Ground-space overlaps and the gap of a 5-state chain with a matrix-product ground state

On an infinite chain with the states |0⟩, |1⟩, |2⟩, |3⟩, |4⟩, Ω has amplitudes ⋯A(s₁)A(s₂)⋯, where
A(0) = [[0,1,0], [0,0,−2], [1,0,0]]
A(1) = [[2,0,0], [0,1,0], [0,0,1]]
A(2) = [[0,0,1], [1,0,0], [0,−2,0]]
A(3) = [[0,0,1], [1,0,0], [0,1,0]]
A(4) = [[0,0,2], [−2,0,0], [0,−2,0]]
In H = Σhᵢ, each h projects 2 adjacent sites on the kernel of their density matrix in Ω. Bound the bulk gap Δ.

All bounds are rounded outwards (lower ones down, upper ones up). Percentages come from the printed bounds.

The entries of A(s₁)A(s₂) give the 2-site states that occur in Ω:
(1,1): |02⟩ + |03⟩ − 2|04⟩ + 4|11⟩ + |20⟩ + |30⟩ + 2|40⟩
(1,2): |01⟩ + 2|10⟩ − 2|22⟩ + |23⟩ − 2|24⟩ − 2|32⟩ + |33⟩ − 2|34⟩ − 4|42⟩ + 2|43⟩ − 4|44⟩
(1,3): −2|00⟩ + 2|12⟩ + 2|13⟩ + 4|14⟩ + |21⟩ + |31⟩ + 2|41⟩
(2,1): −2|00⟩ + |12⟩ + |13⟩ − 2|14⟩ + 2|21⟩ + 2|31⟩ − 4|41⟩
(2,2): 4|02⟩ − 2|03⟩ + 4|04⟩ + |11⟩ + |20⟩ + |30⟩ − 2|40⟩
(2,3): −2|01⟩ − 2|10⟩ + |22⟩ + |23⟩ + 2|24⟩ + |32⟩ + |33⟩ + 2|34⟩ − 2|42⟩ − 2|43⟩ − 4|44⟩
(3,1): 2|01⟩ + |10⟩ − 2|22⟩ − 2|23⟩ + 4|24⟩ + |32⟩ + |33⟩ − 2|34⟩ − 2|42⟩ − 2|43⟩ + 4|44⟩
(3,2): |00⟩ − 2|12⟩ + |13⟩ − 2|14⟩ − 2|21⟩ + |31⟩ − 2|41⟩
(3,3): |02⟩ + |03⟩ + 2|04⟩ + |11⟩ + 4|20⟩ − 2|30⟩ + 4|40⟩
They span 9 of 25 dimensions. Products of length 2 span all 3×3 matrices and 3 sites have exactly 9 zero-energy states. So on any longer stretch those differ only by their end indices, and Ω is the infinite chain's only one.

Lower bounds. Let εₘ be the least nonzero level of m consecutive terms with open ends. Terms more than 1 apart commute, so their products are ≥ 0, and ‖h‖ ≤ 1. Squaring the block and adding its translates, as Knabe did, then gives Δ ≥ (mεₘ − 1)/(m − 1), which no length below makes positive. A semidefinite program also finds a γ for which H² − γH splits into positive m-term pieces and positive distant products, so Δ ≥ γ.
m | largest matrix | εₘ ≥ | unknowns in the program | γ | seconds
2 | 47 | 0.0632 | 56 | fails (≈ −0.56) | 0.07
3 | 219 | 0.0833 | 2322 | 0.0497 | 6

The transfer map E(X) = ΣA(s)XA(s)ᵀ is [[4,1,6], [6,1,4], [1,9,1]] on X₁₁,X₂₂,X₃₃ and [[2,−2,−2], [3,1,−2], [1,−5,2]] on X₁₂,X₂₃,X₃₁ (likewise transposed). From (x − 11)(x² + 5x + 16)(x³ − 5x² + 6x − 32)² = 0 its top eigenvalue is λ = 11, with left eigenvector L = diag(1, 1, 1) and right R = diag(1, 1, 1). The next in modulus is 5.06, so the correlation length is 1.29.

Inner products of n-site ground states are entries of Eⁿ, here block by block:
E²: [[28,59,34], [34,43,44], [59,19,43]]; [[−4,4,−4], [7,5,−12], [−11,−17,12]]
E³: [[500,393,438], [438,473,420], [393,465,473]]; [[0,32,−8], [17,51,−48], [−61,−55,80]]
They fix δ = ‖G_XY G_YZ − G_XYZ‖, where G projects on the zero-energy states of adjacent stretches X, Y, Z. Following Fannes, Nachtergaele and Werner, cover the chain by blocks XY of m terms, s = |X| = |Z| sites apart. Each is at least εₘ(1 − G), and those projectors add up to an operator with gap at least 1 − 2δ. Averaging over the s placements gives Δ ≥ (s/m)εₘ(1 − 2δ):
2+1+2 sites: δ ≤ 0.757, no bound
2+2+2 sites: δ ≤ 0.367, Δ ≥ (2/3)·0.0833·0.266 ≥ 0.0147
Nachtergaele's martingale method instead sorts an excitation by the leftmost site Z at which it leaves the ground space. If YZ has n sites and m terms, X is infinite and δ√n < 1, then Δ ≥ εₘ(1 − δ√n)²/m:
∞+2+1 sites: δ ≤ 0.38, δ√3 ≤ 0.659, Δ ≥ 0.0632·0.341²/2 ≥ 0.00367
∞+3+1 sites: δ ≤ 0.12, δ√4 ≤ 0.24, Δ ≥ 0.0833·0.76²/3 ≥ 0.0160

One site has density matrix [[6,0,0,0,0], [0,6,0,0,0], [0,0,6,0,4], [0,0,0,3,−2], [0,0,4,−2,12]]/33. A single mode Σₓe^(ikx)(Oₓ − ⟨O⟩)Ω is orthogonal to Ω, so Δ is at most its energy f/S, where f and S are the Fourier sums over all x of ⟨O₀†HOₓ⟩ and of the connected Cₓ = ⟨O₀†Oₓ⟩. Cₓ and S come from unrounded values. The 9 best distinct bounds from the |s⟩⟨t|, with k the best multiple of π/2 or π/3 for each O:
O | ⟨O⟩ | C₀, C₁, C₂ | f | k | S | Δ ≤
|0⟩⟨0| | 2/11 | 18/121, −1/121, 16/1331 | 0.1356 − 0.01305 cos k | π | 980/4961 | 0.753
|1⟩⟨0| | 0 | 2/11, 8/363, 25/3993 | 0.18693 + 0.015378 cos k | 0 | 0.24458 | 0.828
|1⟩⟨1| | 2/11 | 18/121, 2/121, 1/1331 | 0.1609 − 0.04067 cos k | 0 | 697/3872 | 0.668
|1⟩⟨4| | 0 | 4/11, 20/363, 92/3993 | 0.386 − 0.0684 cos k | 0 | 161/285 | 0.563
|4⟩⟨0| | 0 | 2/11, −4/363, −4/1331 | 0.1180 − 0.01218 cos k | 2π/3 | 0.2013 | 0.617
|4⟩⟨1| | 0 | 2/11, 20/363, 92/3993 | 0.1359 + 0.001158 cos k | 0 | 0.3831 | 0.358
|4⟩⟨2| | 4/33 | 182/1089, −28/1089, −0.00968 | 0.1504 − 0.01709 cos k | 2π/3 | 0.2211 | 0.719
|4⟩⟨3| | −2/33 | 95/1089, −16/1089, −0.0107 | 0.06738 − 0.01307 cos k | 2π/3 | 0.1287 | 0.575
|4⟩⟨4| | 4/11 | 28/121, 0, 0 | 0.2695 − 0.05009 cos k | 0 | 28/121 | 0.949
Optimizing a plane wave of one tensor that replaces the A's on 1, 2, 3 sites (36, 180, 900 parameters, 7 s) gives Δ ≤ 0.125, 0.108, 0.107 at k = 37π/48.

So 0.0497 ≤ Δ ≤ 0.107, a width of 54% of the upper bound. Overlapping blocks reach 14% of the upper bound, and the martingale method 15%.